Gap between bands −2 and −1 in the continuum model of graphene twisted by 1.1°, with a sublattice mass

Write wave vectors in the basis of two unit moiré reciprocal vectors, the second 60° anticlockwise of the first, so that G has integer entries and K = (1/3, 1/3). In one valley and in meV, layer 1 has 330 σ·p + 10 σz with p = k + G + K, and layer 2 has 330 σ·p + 15 σz with p = k + G − K. Tunnelling from 2 to 1 is T = Σ (60 + 100 σ·n) exp(iq·r), over q = (−1/3, −1/3), (2/3, −1/3), (−1/3, 2/3), where n is q's direction turned anticlockwise by 90°. Number the bands in order as …, −1, 1, …, continuing from the bare cones. Bound Δ = min E₋₁(k) − max E₋₂(k).

Bounds, including those on ‖W‖ and |k| below, are rounded outwards (lower ones down, upper ones up). Percentages and bounds on Δ come from the printed numbers.

T is 60 times one sum of three phases on its diagonal, and 100 times two others off it, and the three sums' squared sizes add up to 9. So W, which is all of H but the kinetic term, has ‖W‖ ≤ 3√(60² + 100²) + 15 ≤ 365.

H has no lowest level, so a truncated matrix A gives no bound by itself. In the window |E| < 150, and for |k| ≤ 0.578, an omitted wave keeps a margin d = 330(|G ± K| − 0.578) − 365 − 150. If every d is positive, the omitted block of H − E has an inverse between ±1/d, even while W is being switched on. So by the Schur complement, with N states kept, bands −2 and −1 lie between levels N/2 − 1 and N/2 of A − R and the same levels of A + R, where R = Σ W|p⟩⟨p|W/d over the omitted states. A bound counts only if it falls inside the window. Where a coarse search puts the edges:

states | least d | E₋₂ at (1/18, 1/18), in A | certified | E₋₁ at Γ, in A | certified
24 | 330(√(7/3) − 0.578) − 515 ≈ −202 | −66.42 | no bound | −18.08 | no bound
48 | 330(√(13/3) − 0.578) − 515 ≈ −19 | −65.38 | no bound | −17.63 | no bound
108 | 330(√(25/3) − 0.578) − 515 ≈ 247 | −65.332 | [−65.337, −65.327] | −17.657 | [−17.663, −17.652]

In A, E₋₂ is too low with 24 or 48 states, and E₋₁ is too low with 24 states and too high with 48 states. Threefold rotations leave 1/3 of the zone, a polygon with corners Γ = (0, 0), M′ = (1/2, −1/2), M = (0, 1/2), K′ = (2/3, −1/3) and K = (1/3, 1/3).

k | bare cones | E₋₂ | E₋₁
Γ | −191, −191 | [−66.6, −66.5] | [−17.7, −17.6]
M′ | −95, −95 | [−120.9, −120.7] | [−8.8, −8.7]
K | −191, 0 | [−125.1, −124.8] | [−7.8, −7.6]
K′ | −191, 0 | [−125.3, −125.0] | [−7.1, −6.9]

A is affine in k. On a triangle, the top Ritz value of A + R in the centre's states up to band −2 is convex, and so greatest at a corner. Six triangles give E₋₂ ≤ −34.3:

corners | top Ritz value there
Γ, M, (1/6, 1/6) | −35.1, −115.2, −85.2
Γ, (1/3, −1/6), K | −34.3, −63.7, −108.2
Γ, M′, (1/3, −1/6) | −35.1, −115.2, −85.3
(1/6, 1/6), M, K | −86.7, −115.1, −118.6
(1/3, −1/6), M′, K′ | −86.8, −115.2, −118.7
(1/3, −1/6), K′, K | −76.7, −111.1, −93.3

For E₋₁, add to A − R a large multiple of the projector on the centre's states up to band −2. By its rank, the least eigenvalue is still at most the level that bounds E₋₁. That is concave, and so least at a corner. Six triangles give E₋₁ ≥ −41.0:

corners | least eigenvalue there
Γ, M, (1/6, 1/6) | −41.0, −22.3, −12.7
Γ, (1/3, −1/6), K | −36.1, −28.6, −35.4
Γ, M′, (1/3, −1/6) | −41.0, −22.2, −12.4
(1/6, 1/6), M, K | −15.2, −15.1, −14.1
(1/3, −1/6), M′, K′ | −14.9, −15.0, −13.4
(1/3, −1/6), K′, K | −19.0, −22.0, −38.9

Conversely, E₋₂ ≥ −63.915 at about (0.086, 0), found by the bisection below, and E₋₁ ≤ −17.652 at Γ, so Δ ≤ 46.263. The slack is the distance to that, as a share of its size. Now bisect the worst cell repeatedly, each half keeping its parent's bound if that is better.

triangles | max E₋₂ ≤ | min E₋₁ ≥ | Δ ≥ | slack | time
6 + 6 | −34.3 | −41.0 | −6.7 | 114% | 0.2 s
24 + 24 | −62.5 | −21.4 | 41.1 | 11% | 1.1 s
100 + 100 | −63.893 | −17.664 | 46.229 | 0.073% | 4.8 s

So 46.229 ≤ Δ ≤ 46.263 meV. Discarding the cells whose bounds rule them out puts the maximum within 0.055 of (0.086, 0) and the minimum within 0.037 of Γ, up to symmetry.